A donor off centre in a square quantum well

An electron between hard walls at z = 0 and 1.5 has H = ½p² − 1/r, with r measured from z = 0.1875 on the axis, in effective atomic units. In the continuum, enclose E, the second level with L_z = 0, measured from (2/9)π².

Bounds are rounded outwards (lower ones down, upper ones up), with the costs Δ rounded down, and θ and the lowest K up. Percentages come from the printed bounds, and the one after “at most” is rounded up.

With ρ the distance in the plane, 1/r ≤ 1/ρ gives the two-dimensional level n = 3/2, E ≥ −2/9.

Subband n is sin(nπz/1.5). The next six subbands, 2, 3, 4, 5, 6 and 7, cost 3, 8, 15, 24, 35 and 48 times (2/9)π² more than the lowest, or at least Δ = 6.57, 17.5, 32.8, 52.6, 76.7 and 105. Hydrogen's ground state gives ⟨1/r⟩ ≤ √(2⟨K⟩) for the whole kinetic energy K. The ratio of that bound to K's excess over the threshold falls as K grows. So in the higher subbands it is greatest at their lowest K, about 8.78, where it's √17.56/6.57 ≤ θ = 0.64. So 0.36Δ is left after the attraction. Let V(ρ) be the elements of 1/r from the lowest subband, with V₁ the diagonal one. Keeping that subband alone, the planar well of depth V₁ bounds E from above. Completing a square with each higher subband's remaining cost gives the deeper well W = V₁ + ΣV²/(0.36Δ), which bounds it from below. The table shows three of the V. Its W sums five, unrounded, and charges the rest of the variance to the sixth Δ.
ρ | 1/ρ | V₁ | V to 2 | V to 3 | V to 4 | variance of 1/r | W | 0.92/ρ + 0.021
0.06 | 16.7 | 2.61 | 1.8 | 1.3 | 0.89 | 6.5 | 4.36 | 15.4
0.1 | 10.0 | 2.37 | 1.4 | 0.85 | 0.50 | 3.2 | 3.38 | 9.22
0.2 | 5.00 | 2.00 | 0.91 | 0.36 | 0.14 | 0.99 | 2.37 | 4.62
0.4 | 2.50 | 1.53 | 0.44 | 0.073 | 0.0089 | 0.20 | 1.61 | 2.32
0.7 | 1.43 | 1.11 | 0.18 | −0.0037 | −0.0013 | 0.034 | 1.13 | 1.34
1 | 1.00 | 0.863 | 0.090 | −0.010 | 6.6e-4 | 0.0082 | 0.867 | 0.941
2 | 0.500 | 0.478 | 0.016 | −0.0036 | 7.9e-4 | 2.7e-4 | 0.478 | 0.481
4 | 0.250 | 0.247 | 0.0023 | −6.0e-4 | 1.6e-4 | 5.6e-6 | 0.247 | 0.251
7 | 0.143 | 0.142 | 4.4e-4 | −1.2e-4 | 3.4e-5 | 2.1e-7 | 0.142 | 0.152
10 | 0.100 | 0.0998 | 1.5e-4 | −4.2e-5 | 1.2e-5 | 2.5e-8 | 0.0998 | 0.113
The last column is proved to exceed W, so E ≥ −0.021 − 0.92²/(2·1.5²) ≥ −0.210. The mean squared separation along z is 2.25·(43/192 − 0.5/π²) ≈ 0.390, so far out V₁ ≈ 1/ρ − 0.195/ρ³.

Fine staircases put V₁'s level between −0.14539 and −0.14499, so E ≤ −0.14499. All the V² add up to the variance of 1/r in the lowest subband, so W's sum can stop after a few terms, with the remainder charged to the next Δ:
terms | next Δ | lower | gap/binding | seconds
0 | 6.57 | −0.15381 | 6.1% | 0.6
1 | 17.5 | −0.15176 | 4.7% | 0.7
2 | 32.8 | −0.15147 | 4.5% | 0.7
3 | 52.6 | −0.15138 | 4.4% | 0.7
5 | 105 | −0.15133 | 4.4% | 0.6
So one subband misses at most 4.4% of the binding energy, which is taken at the upper bound. The staircases' own error is 6.3% of the last gap.

The one-subband state has ⟨ρ⟩ ≈ 5.24 and ⟨V₁⟩ ≈ 0.257, and ⟨V²⟩/Δ is 0.012/6.57 ≈ 0.0018 for 2, 0.0028/17.5 ≈ 1.6e-4 for 3, 0.0011/32.8 ≈ 3.4e-5 for 4, 4.2e-4/52.6 ≈ 8.0e-6 for 5 and 1.1e-4/76.7 ≈ 1.4e-6 for 6 (uncertified).

Scaling the whole geometry, with each E measured from its own subband:
width | θ | lower | upper | gap/binding
0.45 | 0.2 | −0.180552 | −0.179944 | 0.34%
0.9 | 0.39 | −0.16300 | −0.16111 | 1.2%
1.2 | 0.52 | −0.15575 | −0.15224 | 2.3%
1.5 | 0.64 | −0.15133 | −0.14499 | 4.4%
1.8 | over 0.75 | not tried | – | –